Consistent marginals for the spin-(1, ½, ½) Heisenberg chain with pendant triangles

Each cell n ∈ ℤ has spins aₙ, bₙ and cₙ of lengths 1, ½ and ½ (ħ = 1), and

H = Σₙ [aₙ·aₙ₊₁ + 0.25 (aₙ·bₙ + aₙ·cₙ) + 0.5 bₙ·cₙ].

Bound the ground-state energy per cell, e, by requiring a cluster's density matrix to look translation invariant.

Gaps and percentages come from the printed, rounded numbers. A tiny safety margin can put a bound just below a level that is a round number.

On the consecutive sites a₁, b₁, c₁, a₂, b₂, c₂, a₃, b₃ (written a₁…b₃), sharing each term equally among its copies gives

K = (1/2) (a₁·a₂ + a₂·a₃) + (1/12) (a₁·b₁ + a₂·b₂ + a₃·b₃) + (1/8) (a₁·c₁ + a₂·c₂) + (1/4) (b₁·c₁ + b₂·c₂),

whose translates add up to H. The lowest sectors of K begin at −1.94552 for total spin ½ (43 multiplets), −1.851 for 3/2 (59) and −1.663 for 5/2 (46). So e ≥ −1.9456 (bounds are verified and rounded outwards). Averaged over translations, the true state has the same reduced density matrix (marginal) on a₁…b₂ and a₂…b₃, and minimizing ⟨K⟩ under that condition raises the bound to −1.87501. To see what matters, each row below requires one more operator to have the same mean on all its copies in the cluster. Each was picked for its gain and simplicity, from up to 13 tried at that step.

operator | copies' means in the previous optimal density matrix | e ≥ | part of the full gain so far
aₙ·bₙ | 0.15, 0.07, −0.82 | −1.87501 | 100%

The multipliers of these conditions add terms that cancel between translates. Rounded, they give the certificate

K′ = 0.5 a₁·a₂ + 0.5 a₂·a₃ + 0.125 a₁·b₁ + 0.125 a₂·b₂ + 0.125 a₁·c₁ + 0.125 a₂·c₂ + 0.25 b₁·c₁ + 0.25 b₂·c₂.

The cluster also holds b₃, which this operator leaves free but the sectors count. The lowest sectors of K′ begin at −1.87500 for total spin ½, −1.87500 for 3/2 and −1.707 for 5/2. So e ≥ −1.87501.

Matrix-product states of bond dimension χ give e ≤ −1.516 (χ = 2), −1.723 (χ = 4), −1.748 (χ = 8) and −1.776 (χ = 16 to 32). The best product state found has −1.188, so the correlation energy is about 0.588. The table's three lower bounds impose no condition, equal means for the terms of H, and equal marginals. The gap from the third to −1.776 is given relative to the correlation energy.

best cluster tried of each length | states | no condition | terms of H | marginals | gap | time
a₁…a₂ | 36 | −2.375 | −2.375 | −2.375 | 102% | 0.07 s
a₁…b₂ | 72 | −2.390 | −2.375 | −2.375 | 102% | 0.08 s
a₁…c₂ | 144 | −2.375 | −2.375 | −2.375 | 102% | 0.06 s
a₁…a₃ | 432 | −1.875 | −1.875 | −1.875 | 17% | 0.1 s
a₁…b₃ | 864 | −1.9456 | −1.87501 | −1.87501 | 17% | 0.2 s
a₁…c₃ | 1728 | −1.87501 | −1.87501 | −1.87501 | 17% | 0.6 s
b₁…b₄ | 3456 | −1.950 | −1.87501 | −1.87501 | 17% | 2 s

Hence −1.875 ≤ e ≤ −1.776. The lower bound comes from the marginals on a₁…a₃, by a separate certificate that is not printed. On b₁…b₄, operators outside H add nothing to the digits of −1.87501.

uncertified mean | optimum on 8 spins | on 10 | trial state
aₙ·aₙ₊₁ | −1.500 | −1.500 | −1.401
aₙ·bₙ | 0.000 | 0.000 | 0.000
aₙ·cₙ | 0.000 | 0.000 | 0.000
bₙ·cₙ | −0.750 | −0.750 | −0.750

The optimum has entropy 2.58 bits on a₁…b₃ but 2.87 on a₁…b₂, a drop that no translation-invariant state can have. On b₁…b₄ the drop is 0.28 bits.

With coefficient g on O = bₙ·cₙ, equal marginals within a₁…c₃ and freshly optimized trial states with χ ≤ 16 give:

g | e ≥ | e ≤ | product state | gap | ⟨O⟩ at the optimum | in the trial state
0.25 | −1.688 | −1.588 | −1.187 | 25% | −0.750 | −0.750
0.5 | −1.87501 | −1.776 | −1.188 | 17% | −0.750 | −0.750
0.75 | −2.063 | −1.963 | −1.229 | 14% | −0.750 | −0.750
1 | −2.251 | −2.151 | −1.281 | 11% | −0.750 | −0.750
1.5 | −2.626 | −2.526 | −1.396 | 8.8% | −0.750 | −0.750